The equation of state of the attractive Hubbard model on the sawtooth chain

Spin-½ electrons move on an infinite one-dimensional lattice with sites A and B in each cell. Each cell's bonds, with the far end's cell offset in brackets, are of two types:
  α (base): A–A(1), with t = 1
  β (teeth): A–B, B–A(1), with t = 0.7
Coordination numbers are 4 for A, and 2 for B.

  H = −Σ_bonds t T_ij + Σ_sites U d_i,

with T_ij = Σ_σ (c†_iσ c_jσ + h.c.), n_i = n_i↑ + n_i↓ and d_i = n_i↑ n_i↓. Here U = −4. Let e(n) be the ground-state energy per site at n electrons per site. What do bounds on it prove about the chemical potential, the charge gap at n = 3/2 and phase separation?

Bounds are rounded outwards (lower ones down, upper ones up), and the lines' intercepts down. Percentages come from the printed numbers.

Lower bounds come from Anderson's argument. In a symmetry-averaged state equivalent terms have equal means, so one cell of H − μ Σ n_i has the same mean as any cluster operator h with the same total coefficient for each type of term. That mean is at least the lowest level of h over all particle numbers. The coefficients are optimized on the sites A0 B0 A1 A2, and then on A0 B0 A1 B1 A2 B2 A3, there with T_ij and S_i·S_j allowed on further pairs (S_i the spin at i), in 1 s a point. Sites are named by position, so B1 is site B of cell 1. Upper bounds are from matrix-product states of bond dimension up to 56. The gap between the two is given relative to the energy that the upper bound gains over uncorrelated sites, filled at random so as to minimize just the on-site terms.

At n = 3/2, with sites numbered from 1 as listed, the coefficients on four sites, at μ = −1.5, round to
  h = −0.65 T_13 − 0.35 T_34 − 0.63 T_12 − 0.77 T_23 − 0.71 d_1 − 3.43 d_3 + 0.14 d_4 − 4 d_2 + 0.13 n_1 + 1.43 n_3 − 0.06 n_4 + 1.5 n_2.
With 0, 1, 2, … electrons the lowest levels are about 0.00, −0.58, −2.13, −2.24, −2.390, −2.387, −2.388, −2.16, −2.00. The proved minimum gives e ≥ [−2.3904 − 1.5 × 3]/2 ≥ −3.446. A separate certificate, not shown, has less rounded coefficients, and its own minimum over all particle numbers gives −3.445.

The table's other lower bounds, including all those on 7 sites, come from separate certificates that are not shown. Unless stated otherwise, what follows uses the better lower bound in each row. Each certificate holds at every density, as a line of slope μ below e(n).
n | lower bound, 4 sites | lower bound, 7 sites | upper bound | uncorrelated sites | gap | the better bound's line
1/4 | −0.876 | −0.842 | −0.802 | −0.500 | 13% | −0.001 − 3.364n
1/2 | −1.651 | −1.553 | −1.492 | −1.000 | 12% | −0.258 − 2.59n
3/4 | −2.214 | −2.068 | −2.028 | −1.500 | 7.6% | −0.593 − 1.967n
1 | −2.650 | −2.545 | −2.520 | −2.000 | 4.8% | −0.738 − 1.807n
5/4 | −3.057 | −2.983 | −2.954 | −2.500 | 6.4% | −0.858 − 1.7n
3/2 | −3.445 | −3.400 | −3.364 | −3.000 | 9.9% | −1.189 − 1.474n
7/4 | −3.761 | −3.737 | −3.713 | −3.500 | 11% | −1.895 − 1.053n
Exactly, e(0) = 0 and e(2) = −4.

Since e is convex, its slopes on either side of n lie between those of any chords to a lower and a higher density. The best chords give:
  n = 1/4: μ ≥ (−0.842 − 0)/0.25 ≥ −3.37 and μ ≤ (−1.492 + 0.842)/0.25 ≤ −2.60
  n = 1/2: μ ≥ (−1.553 + 0.802)/0.25 ≥ −3.01 and μ ≤ (−2.520 + 1.553)/0.5 ≤ −1.93
  n = 3/4: μ ≥ (−2.068 + 1.492)/0.25 ≥ −2.31 and μ ≤ (−2.520 + 2.068)/0.25 ≤ −1.80
  n = 1: μ ≥ (−2.545 + 2.028)/0.25 ≥ −2.07 and μ ≤ (−3.364 + 2.545)/0.5 ≤ −1.63
  n = 5/4: μ ≥ (−2.983 + 2.520)/0.25 ≥ −1.86 and μ ≤ (−3.364 + 2.983)/0.25 ≤ −1.52
  n = 3/2: μ ≥ (−3.400 + 2.520)/0.5 ≥ −1.76 and μ ≤ (−3.713 + 3.400)/0.25 ≤ −1.25
  n = 7/4: μ ≥ (−3.737 + 3.364)/0.25 ≥ −1.50 and μ ≤ (−4 + 3.737)/0.25 ≤ −1.05
The charge gap at n = 3/2, the jump of the slope, is at most −1.25 + 1.76 = 0.51. Chords cannot show that it is positive.

If two densities coexist, e is linear between them. That rules out these pairs, and any that enclose them:
  0 and 1/2: mixed with weights 1/2 and 1/2, they have energy at least −0.777, but e(1/4) ≤ −0.802;
  1/4 and 3/4: mixed with weights 1/2 and 1/2, they have energy at least −1.455, but e(1/2) ≤ −1.492;
  1/2 and 5/4: mixed with weights 1/3 and 2/3, they have energy at least −2.507, but e(1) ≤ −2.520;
  3/4 and 3/2: mixed with weights 2/3 and 1/3, they have energy at least −2.512, but e(1) ≤ −2.520;
  5/4 and 7/4: mixed with weights 1/2 and 1/2, they have energy at least −3.360, but e(3/2) ≤ −3.364;
  3/2 and 2: mixed with weights 1/2 and 1/2, they have energy at least −3.700, but e(7/4) ≤ −3.713.

At a given μ the density minimizes e − μn. A line a + sn and a trial value Φ of e − μn then require a + (s − μ)n ≤ Φ.
  At μ = −2.9 the state with n = 1/4 reaches −0.077, so n ≥ (−0.077 + 0.001)/(−3.364 + 2.9) ≥ 0.16 and n ≤ (−0.077 + 0.593)/(−1.967 + 2.9) ≤ 0.56.
  At μ = −2.4 the state with n = 1/2 reaches −0.292, so n ≥ (−0.292 + 0.001)/(−3.364 + 2.4) ≥ 0.30 and n ≤ (−0.292 + 0.593)/(−1.967 + 2.4) ≤ 0.70.
  At μ = −2 the state with n = 3/4 reaches −0.528, so n ≥ (−0.528 + 0.258)/(−2.59 + 2) ≥ 0.45 and n ≤ (−0.528 + 0.738)/(−1.807 + 2) ≤ 1.09.
  At μ = −1.5 the state with n = 3/2 reaches −1.114, so n ≥ (−1.114 + 0.858)/(−1.7 + 1.5) ≥ 1.28 and n ≤ (−1.114 + 1.895)/(−1.053 + 1.5) ≤ 1.75.